Choosing moments to bound the energy of a seven-site cluster with eight bonds in the Hubbard model

The seven sites have one orbital each, and the eight bonds are 1–2–3–4–5, 1–3, 3–5, 3–6 and 3–7. The Hamiltonian is H = −t Σ hᵢⱼ + Σ εᵢnᵢ + U Σ nᵢ↑nᵢ↓, where hᵢⱼ = Σσ (c†ᵢσ cⱼσ + h.c.) hops along a bond. Here t = 1 and U = 8, so energies are in units of t. The site energy εᵢ is −3 on site 3, and 0 elsewhere.

E₀ is the lowest energy of this finite lattice model with six electrons. Which of 11 families of constraints raise a lower bound on it most?

Bounds are rounded outwards (lower ones down, upper ones up), and in the table of candidates, shares between 1.5% and 2% are rounded down. Unless stated otherwise, gaps and percentages come from the printed numbers.

The one-electron levels are −4.562, −1, −0.438, 0 and 1 (three times), so six free electrons close a shell below a gap of 0.438, at a total of −12.00. With the interaction, the best determinant found, with Sᶻ = 1, gives E₀ ≤ −5.7782, and a Lanczos vector of spin 0 over 1225 determinants gives E₀ ≤ −7.0528. Their difference, 1.2746, serves as the correlation energy.

A ground state makes the matrix ⟨A†B⟩ positive semidefinite for A, B in any list of operators, and has ⟨A†(Σnᵢ − 6)⟩ = 0, so the least ⟨H⟩ under these conditions is a lower bound. The first list has 1, cᵢσ, nᵢ, nᵢ↑nᵢ↓, cᵢ↑cᵢ↓, the spins Sᵢ and their adjoints. Averaging over spin rotations and the 16 permutations of the sites that preserve H leaves 45 unknown moments, and the bound is −11.3315. No state has the optimal moments found. They make site 3 empty, single and double with probabilities p₀ = 0.000, p₁ = 1.000 and p₂ = 0.000, for which Cauchy–Schwarz limits √(⟨h₁₃⟩² + ⟨h₂₃⟩² + ⟨h₃₄⟩² + ⟨h₃₅⟩² + ⟨h₃₆⟩² + ⟨h₃₇⟩²) to √(8p₁)(√p₀ + √p₂) = 0.00, yet they have √(0.682² + 0.682² + 0.682² + 0.682² + 1.034² + 1.034²) = 2.00.

At site 3 the equations of motion are
  [c₃↑, H] = −3c₃↑ − c₁↑ − c₂↑ − c₄↑ − c₅↑ − c₆↑ − c₇↑ + 8n₃↓c₃↑,
  [n₃↓c₃↑, H] = 5n₃↓c₃↑ − (n₃↓c₁↑ − S⁻₃c₁↓ + c†₁↓c₃↑c₃↓) − (n₃↓c₂↑ − S⁻₃c₂↓ + c†₂↓c₃↑c₃↓) − (n₃↓c₄↑ − S⁻₃c₄↓ + c†₄↓c₃↑c₃↓) − (n₃↓c₅↑ − S⁻₃c₅↓ + c†₅↓c₃↑c₃↓) − (n₃↓c₆↑ − S⁻₃c₆↓ + c†₆↓c₃↑c₃↓) − (n₃↓c₇↑ − S⁻₃c₇↓ + c†₇↓c₃↑c₃↓).
They suggest some of these 11 candidates, each taken together with adjoints, spin-rotated images and i ↔ j:
- Hubbard operators: nᵢ↓cᵢ↑ on the 7 sites
- hops: Σσ c†ᵢσ cⱼσ on the 8 bonds
- triplet pairs: cᵢ↑cⱼ↑ on the 8 bonds
- spin-dressed electrons: Sᶻᵢcⱼ↑ + S⁻ᵢcⱼ↓ on the 8 bonds
- charge-dressed electrons: nᵢcⱼ↑ on the 8 bonds
- exchange operators: Sᵢ·Sⱼ on the 8 bonds
- distant spin dressings: Sᶻᵢcₖ↑ + S⁻ᵢcₖ↓ on the 13 pairs i, k two bonds apart
- distant charge dressings: nᵢcₖ↑ on the 13 pairs i, k two bonds apart
- three-site operators: the spin-½ parts of c†cc, one factor per site, on the 15 connected triples
- three-site density matrices: ρ ⪰ 0 on the 15 connected triples
- stationarity conditions: ⟨[H, A†B]⟩ = 0, true of any eigenstate, for A and B of the form cᵢ↑ or nᵢ↓cᵢ↑

Each round tries every candidate left. The table gives the share of the remaining gap that it closes, and the best is kept. A row ends when its family is kept. We stop after six rounds. Figures for sets whose bounds aren't printed use unrounded values.

candidate | round 1 | round 2 | round 3 | round 4 | round 5 | round 6
Hubbard operators | 84% | 57% | 79%
hops | 52% | 5% | 16% | 0.3% | 1% | 0%
triplet pairs | 0% | 1% | 0% | 0.2% | 0% | 0%
spin-dressed electrons | 0% | 58%
charge-dressed electrons | 55% | 16% | 52% | 33% | 37%
exchange operators | 0% | 21% | 3% | 0.1% | 0% | 0%
distant spin dressings | 0% | 0% | 36% | 41% | 36% | 54%
distant charge dressings | 4% | 0% | 1% | 3% | 10% | 9%
three-site operators | 1.6% | 5% | 35% | 43%
three-site density matrices | 88%
stationarity conditions | 0% | 4% | 10% | 21% | 12% | 17%

round | added | moments | largest block | seconds for the kept set | E₀ ≥ | gap/correlation energy
1 | three-site density matrices | 254 | 8 | 0.2 | −7.5551 | 39%
2 | spin-dressed electrons | 261 | 8 | 0.2 | −7.2613 | 16%
3 | Hubbard operators | 263 | 11 | 0.2 | −7.0959 | 3.4%
4 | three-site operators | 475 | 29 | 0.8 | −7.0775 | 1.9%
5 | charge-dressed electrons | 501 | 33 | 1 | −7.0684 | 1.2%
6 | distant spin dressings | 597 | 38 | 1.6 | −7.0600 | 0.56%

The spin-dressed electrons work together with the three-site density matrices: they raise the bound by under 0.001 in round 1, but by 0.2938 in round 2. Once the three-site density matrices are in, the gain from Hubbard operators falls from 3.587 to 0.285. Leaving one family out of the final set multiplies its gap by 1.37 (three-site density matrices), 8.7 (spin-dressed electrons), 4.6 (Hubbard operators), 2.3 (three-site operators), 2.2 (charge-dressed electrons) and 2.2 (distant spin dressings).

Here are some uncertified moments of the optima found, beside the symmetry-averaged trial state's.

moment | round 1 | round 2 | round 6 | trial state
⟨n₁⟩ | 0.790 | 0.795 | 0.800 | 0.807
⟨n₃⟩ | 1.011 | 0.985 | 0.963 | 0.958
⟨n₆⟩ | 0.914 | 0.918 | 0.919 | 0.908
⟨n₁↑n₁↓⟩ | 0.024 | 0.023 | 0.024 | 0.025
⟨n₃↑n₃↓⟩ | 0.142 | 0.114 | 0.118 | 0.117
⟨n₆↑n₆↓⟩ | 0.014 | 0.007 | 0.005 | 0.004
⟨h₁₂⟩ | 0.996 | 0.993 | 1.011 | 1.012
⟨h₁₃⟩ | 0.730 | 0.719 | 0.733 | 0.735
⟨h₃₆⟩ | 0.867 | 0.605 | 0.508 | 0.505
⟨S₁·S₂⟩ | −0.411 | −0.419 | −0.425 | −0.435
⟨S₁·S₃⟩ | −0.129 | −0.125 | −0.110 | −0.110
⟨S₃·S₆⟩ | −0.356 | −0.175 | −0.070 | −0.051

The mean occupations per one-electron orbital, each rounded on its own, are:

level | round 1 | round 2 | round 6 | trial state
−4.562 | 1.890 | 1.741 | 1.682 | 1.677
−1.000 | 1.422 | 1.529 | 1.583 | 1.587
−0.438 | 0.981 | 0.992 | 1.047 | 1.105
0.000 | 0.916 | 0.863 | 0.832 | 0.761
1.000 | 0.264 | 0.292 | 0.285 | 0.290

With the multipliers checked in interval arithmetic, the families kept give −7.0600 ≤ E₀ ≤ −7.0528. For other values of U, here is the bracket with the first list and Hubbard operators, and the share of it that one more family closes.

U | −8 | −2 | 1 | 2 | 4 | 16
E₀ ≤ | −31.515 | −15.641 | −10.734 | −9.784 | −8.457 | −6.073
E₀ ≥ | −31.697 | −15.859 | −10.817 | −10.059 | −9.005 | −6.673
hops | 0% | 0% | 0% | 0% | 0% | 0%
triplet pairs | 0% | 0% | 0% | 0% | 0% | 0%
spin-dressed electrons | 36% | 42% | 75% | 84% | 85% | 76%
charge-dressed electrons | 64% | 62% | 60% | 68% | 58% | 44%
exchange operators | 0% | 0% | 0% | 0% | 0% | 0%
distant spin dressings | 5% | 19% | 49% | 46% | 28% | 10%
distant charge dressings | 17% | 30% | 34% | 18% | 6% | 4%
three-site operators | 13% | 24% | 29% | 21% | 18% | 9%
three-site density matrices | 82% | 43% | 62% | 64% | 64% | 76%
stationarity conditions | 7% | 2% | 6% | 7% | 1% | 2%